Six quantum particles joined as a network of 13 bonds: bounds from springs

Six distinguishable particles of mass 1, except that numbers 2, 3, 5 and 6 have mass 10, move in the three-dimensional continuum at zero total momentum. They are bonded along 12, 13, 14, 15, 16, 23, 24, 26, 34, 35, 45, 46, 56, and H = Σpᵢ²/2mᵢ + Σ_bonds v(r), with ħ = 1. Bound the ground-state energy E for v = ln r and v = r.

Bounds are rounded outwards (lower ones down, upper ones up), and the constants in their formulas in the safe direction. Percentages come from the printed numbers.

If the kinetic energy is at least Σap², with each p conjugate to its bond, then E is at least the sum of the lowest levels e(a) of ap² + v. The naive split divides each particle's 1/2m equally among its bonds. Any springs kr²/2 on the bonds give a split that wastes nothing: if their ground state has ⟨r²⟩ = (3/2)D on a bond, then a = kD²/2 and p = Σₗ⟨rₗ·r⟩pₗ/⟨r²⟩ (optimized Hall–Post). In the tables D, a and e are rounded down in turn, and sums count each bond of a row. For k = 1 the normal modes' z = ω² solve (5z − 2)²(5z − 3)(5z − 21)(z − 6) = 0, and are 0.400, 0.400, 0.600, 4.20, 6, so Σω = ΣD ≈ 6.538.
bonds | naive a | D | a
12, 13, 15, 16, 24, 34, 45, 46 | 1/10 + 1/80 = 9/80 | 0.571629 | 0.163379
14 | 1/10 + 1/10 = 1/5 | 0.816496 | 0.333332
23, 26, 35, 56 | 1/80 + 1/80 = 1/40 | 0.287213 | 0.041245

For v = ln r, scaling gives e(a) ≥ 1.04433 + (ln a)/2. The best springs obey k ∝ 1/D, solved by iteration (0.04 s) and rounded.
bond | naive e | e at k = 1 | tuned k | D | a | e
12 (×8) | −0.0481 | 0.1384 | 0.37 | 0.91195 | 0.15385 | 0.1084
14 | 0.2396 | 0.4950 | 0.23 | 1.43591 | 0.23711 | 0.3247
23 (×4) | −0.8002 | −0.5498 | 1 | 0.33628 | 0.05654 | −0.3921
Summing over bonds gives E ≥ −3.3460 (naive), −0.5970 (k = 1) and −0.3765 (tuned k). Parabolas α + 3.92 kr²/2 that touch v lie above it, so envelope theory gives Σα + (3/2)Σω ≤ −10.6677 + 6.5623 × √3.92, and E ≤ 2.3250. A Gaussian with variances sD has ⟨H⟩ ≤ 1.6406/s + 6.5 ln s + 2.3754, so E ≤ −0.0734 at s = 0.252. Write it as exp(−ρ²/4s). Any function of this hyperradius ρ sees at most −0.43750∇² + 13 ln ρ − 14.783 in 15 dimensions, the operator that reproduces those terms, so E ≤ −0.1437. A sum of 50 Gaussians reaches −0.2430 (11 s).
Thus −0.3765 ≤ E ≤ −0.2430. Relative to ⟨T⟩ = 6.5, the three splits fall short by 48%, 5.4% and 2.1%, and the envelope misses by 40%. Tuning the springs closes 62% of the gap left at k = 1.

For v = r, scaling gives e(a) ≥ 2.3381 a^(1/3). The best springs obey k ∝ 1/√D, solved by iteration (0.05 s) and rounded.
bond | naive e | e at k = 1 | tuned k | D | a | e
12 (×8) | 1.128 | 1.27818 | 0.67 | 0.690865 | 0.159893 | 1.26903
14 | 1.367 | 1.62114 | 0.55 | 1.028688 | 0.291004 | 1.54939
23 (×4) | 0.683 | 0.80783 | 1 | 0.309877 | 0.048011 | 0.84978
Summing over bonds gives E ≥ 13.123 (naive), 15.07790 (k = 1) and 15.10075 (tuned k). Parabolas α + 1.67 kr²/2 that touch v lie above it, so envelope theory gives Σα + (3/2)Σω ≤ 5.317 + 8.263 × √1.67, and E ≤ 15.996. A Gaussian with variances sD has ⟨H⟩ ≤ 2.0657/s + 15.783 √s, so E ≤ 15.145 at s = 0.409. Functions of its hyperradius see at most −0.55086∇² + 4.1436 ρ in 15 dimensions, so E ≤ 15.134. A sum of 50 Gaussians reaches 15.121 (14 s).
Thus 15.10075 ≤ E ≤ 15.121. Relative to the best upper bound, the three splits fall short by 13%, 0.29% and 0.13%, and the envelope misses by 5.8%. Tuning the springs closes 53% of the gap left at k = 1.